The first electron miniband of a nonpolar GaN/AlGaN superlattice with three layers in 3.3 nm

At zero in-plane momentum, an electron's envelope u(z) has H = −(d/dz) p (d/dz) + V, with p = (38.1/m) meV nm² for a relative mass m. These model layers repeat without end:

layer | material | d (nm) | V (meV) | m
1 | Al0.25Ga0.75N | 0.5 | 400 | 0.23
2 | GaN | 2 | 0 | 0.2
3 | Al0.1Ga0.9N | 0.8 | 160 | 0.21

Enclose miniband 1 for all Bloch vectors, in meV.

All bounds are rounded outwards (lower ones down, upper ones up). Widths, gaps and percentages come from the printed bounds.

A free (Neumann) cut lets u jump, so it can only lower the levels. A hard (Dirichlet) one forces u = 0, and can only raise them. Neither leaves any dependence on the Bloch vector. Cutting all three interfaces leaves boxes with levels V + p(jπ/d)², from j = 0 if free and j = 1 if hard. Here p ≈ 165.652, 190.50, 181.43 and pπ²/d² ≈ 6539.7, 470.04, 2797.9. Rounded outwards, the free levels start 0, 160 and the hard ones 471, 1881.

Each level is certified by a count. A layer's solution with end values u and w gives ⟨H − E⟩ = a(u² + w²) − 2buw, where q = √(|E − V|/p), a = pq cot qd and b = pq/sin qd (hyperbolic if E < V). Adding these forms gives an exact Schur complement, a cyclic matrix in which neighbouring interfaces couple by −b (the last by +b if u is antiperiodic). So the levels below E number Σ ⌊qd/π⌋, over layers with E > V, plus that matrix's negative pivots (Wittrick–Williams).

By Floquet theory the bottom of miniband 1 is the first periodic level. At E = 81.8, with p and q unrounded in the later columns:

layer | E − V | q | qd | a | b
1 | −318.2 | 1.3860 | 0.693 | 382.71 | 306.20
2 | 81.8 | 0.6553 | 1.311 | 33.24 | 129.18
3 | −78.2 | 0.6565 | 0.525 | 247.27 | 216.69

From the interface before layer 1, the diagonal is 629.98, 415.95, 280.51 and the corner entry −216.69. These rounded entries have pivots 630, 267, 0.11, of the same signs as the exact ones, so the count is 0 + 0 = 0 and the bottom is above 81.8.

The top of miniband 1 is the first antiperiodic level. At E = 183.9:

layer | E − V | q | qd | a | b
1 | −216.1 | 1.1422 | 0.571 | 366.561 | 313.958
2 | 183.9 | 0.9825 | 1.965 | −77.870 | 202.723
3 | 23.9 | 0.3629 | 0.290 | 220.376 | 230.004

From the interface before layer 1, the diagonal is 586.937, 288.691, 142.506 and the corner entry 230.004. These rounded entries have pivots 587, 121, −0.22, of the same signs as the exact ones, so the count is 0 + 1 = 1 and the top is below 183.9.

Bisecting on the same count gives the levels for each choice of cut:

cut at | bottom ≥ | top ≤ | excess over the last row's width | time
every interface | 0 | 471 | 362% | –
middle of layer 1 only | 77 | 190 | 11% | 50 ms on average
middle of layer 2 only | 80 | 333 | 148% | –
middle of layer 3 only | 71 | 201 | 27% | –
no cut | 81.83 | 183.85 | – | 35 ms

The free cut in layer 1 loses about 4.8 at the bottom. Adding γu² just after it and subtracting γu² just before it changes nothing in the uncut crystal, but makes the bound 80.75 at γ = 22, 81.83 at γ = 45 and 77.00 at γ = 90 meV nm. These γ are chosen from the uncut crystal's edge state, as about half, once and twice its p(du/dz)/u ≈ 44.8 there.

With no cut, the bottom is also at most 81.84 and the top at least 183.84, so the width lies in [102.00, 102.02]. Miniband 2 starts in [338.53, 338.54], so the gap above lies in [154.68, 154.70].